Second-order bounds on the quadrupole moment Θ_zz of HCCI

HCCI is linear, in the order H–C–C′–I along z. It has C–H = 1.07 Å, C–C′ = 1.21 Å and C′–I = 2.01 Å. Ĥ is the Coulomb Hamiltonian of 10 electrons (28 more are frozen) in 8 orbitals: 9σ² 3π⁴ 4π⁴ of Hartree–Fock (RHF) in def2-TZVP (whose core potential replaces a further 28 electrons, not counted in the labels), and the span of their 3 most occupied MP2 natural virtuals. Its rounded integrals define a finite-basis problem, not the continuum one. Energies are in Eh, with totals counted from E(RHF) = −372.921 Eh. The Fock levels are 9σ −0.579, 3π −0.461, 4π −0.366, 10σ 0.202 and 5π 0.280. Percentages are uncertified weights of vectors in excitations i → a of the RHF determinant (only the largest are listed).

ψ is the lowest of 326 ¹A₁ states (in C₂v), and A is the quadrupole moment Θ_zz, ½Σq(3z² − r²) over all charges q, about the centre of nuclear charge (in ea₀²). Operators are projected on these states. Enclose ⟨A⟩ in ψ with a width quadratic in the error of the trial states φ: configuration interaction truncated by excitation rank. A sharp floor under the second level may be used. Bounds are rounded outwards. Widths are taken from the printed bounds; other table entries, intermediate steps and diagnostics use unrounded values.

As exceptions, shares of the width and ratios quoted in the text come from the printed numbers. The bound s on the sine of φ's angle to ψ is rounded up.

The one-electron matrix of A has the rounded eigenvalues −24.8 (×2), −6.8, −6.5 (×2), −3.7, 0.3 (×2), and the nuclei and frozen electrons add 82.7. Filling the unrounded ones from either end with 5 pairs gives A₋ = −56 ≤ A ≤ A₊ = 51. The second ¹A₁ level (73% 4π → 5π), rounded down, is β = 0.258. A verified Cholesky factorization of Ĥ − β plus a rank-one term proves that only ψ lies below it (this step needs the whole matrix, and is not timed below). Let E and a be the means in φ, r = (Ĥ − E)φ, σ = ‖r‖ and f = (A − a)φ. By Temple and Eckart, the sine of φ's angle to ψ is at most s = σ/√(σ² + (β − E)²).

For x ⊥ φ, subtracting [Ĥ, |x⟩⟨φ| − |φ⟩⟨x|] from A leaves ⟨A⟩ unchanged since ψ is an eigenstate (the hypervirial theorem). In φ, the mean becomes a′ = a − 2⟨r, x⟩ and the spread ρ = ‖f − Kx‖, where K is Ĥ − E projected off φ. Splitting ψ along and across φ then puts ⟨A⟩ between a′ ∓ 2sρ + s²(A∓ − a′ ∓ 2σ‖x‖), and solving Kx ≈ f removes the term linear in s.

CISDTQ has E = −0.0853 and σ = 0.01406, so s = 0.01406/√(0.01406² + 0.3433²) ≈ 0.0410. It has a = 8.092, ‖f‖ = 13.77 and ⟨r, f⟩ = 0.00212. On f, K has mean 0.61522 and root mean square 0.62290, so the best multiple is x = (0.61522/0.62290²) f = 1.59 f, with ρ = 13.77×√(1 − (0.61522/0.62290)²) ≈ 2.16. With x minimizing ρ among m vectors f, Kf, …:
m | ms | ρ | ‖x‖ | a′ | 2sρ | lower | upper
0 | – | 13.8 | 0 | 8.092 | 1.13 | 6.8 | 9.3
1 | 0.5 | 2.16 | 21.8 | 8.085 | 0.176 | 7.80 | 8.34
2 | 2 | 1.19 | 22.6 | 8.089 | 0.0972 | 7.88 | 8.26
4 | 3 | 0.408 | 23.0 | 8.086 | 0.0334 | 7.94 | 8.20
8 | 4 | 0.0398 | 23.1 | 8.087 | 0.00326 | 7.97 | 8.17
16 | 6 | 6.70×10⁻⁵ | 23.1 | 8.087 | 5.48×10⁻⁶ | 7.97 | 8.16

At m = 8 the bounds are 8.087 − 0.00326 − 0.00167×(64.1 + 0.65) and 8.087 + 0.00326 + 0.00167×(42.9 + 0.65). The two terms in ρ are then 3.3% of the width, against 90% at m = 0. The last x is 63% 4π → 5π and 25% 3π → 5π, and its largest contributions to a′ − a are −0.0026 (9σ² 3π 4π² → 10σ² 5π³), −0.0013 (9σ² 3π² 4π → 10σ² 5π³) and −0.0011 (9σ² 3π³ → 10σ² 5π³).

Diagonalization gives 8.09, from which these errors are counted. Each row uses the first m within 15% of its best width (before clipping to A's range), and the last column divides its width by 0.0738, the distance from RHF's 8.1609 to the uncertified true 8.0871 (A₋ or A₊ marks a bound no better than that):
φ | dimension | σ | s | error of a | of the last a′ | width at m = 0 | m used | lower | upper | relative width
RHF | 1 | 0.319 | 0.778 | 0.074 | 0.10 | 110 | 2 | −48 | A₊ | 1300
CISD | 43 | 0.0940 | 0.268 | 0.082 | −0.0013 | 24 | 4 | 2.8 | 11.8 | 120
CISDT | 127 | 0.0902 | 0.258 | −0.034 | 0.0044 | 23 | 4 | 3.4 | 11.4 | 110
CISDTQ | 249 | 0.0141 | 0.0410 | 0.0051 | −0.00016 | 2.5 | 8 | 7.97 | 8.17 | 2.7
CISDTQ5 | 308 | 0.0118 | 0.0345 | −0.0018 | −2.4×10⁻⁵ | 2.1 | 8 | 8.00 | 8.15 | 2.0

From CISD to CISDTQ5, s falls 7.8-fold, the plain width 11-fold and the corrected one 60-fold. The RHF value, 8.161, is first excluded by CISDTQ, and CISDTQ5 proves that correlation in this space lowers ⟨A⟩ by 0.01 to 0.17 ea₀². ⟨A⟩ is positive, as CISD is the first to prove. Of the uncertified shift, −0.074, changes of occupation (chiefly 9σ −0.027, 3π −0.069, 4π −0.056, 10σ +0.029 and 5π +0.122) supply −0.885. The other 0.811 is off-diagonal, A_pq times the density matrix, with its largest terms from 3π–4π (4×7.89×0.0264 ≈ 0.83), 4π–5π (4×6.80×(−0.00857) ≈ −0.23) and 3π–5π (4×6.19×0.00884 ≈ 0.22).

Changing C–C′ from 1.21 Å, with new orbitals, CISDTQ5 gives:
C–C′ | RHF | range | s | m | ρ | a′ | lower | upper
1.10 Å | 7.592 | [−51.8, 46.6] | 0.025 | 8 | 0.022 | 7.565 | 7.529 | 7.590
1.40 Å | 9.027 | [−63, 62] | 0.058 | 8 | 0.050 | 8.85 | 8.60 | 9.04
1.60 Å | 9.757 | [−81, 72] | 0.11 | 4 | 0.48 | 9.6 | 8.5 | 10.5
1.90 Å | 10.498 | [−112, 93] | 0.29 | 4 | 1.4 | 10 | −1 | 18

So ⟨A⟩ rises at each step up to 1.40 Å.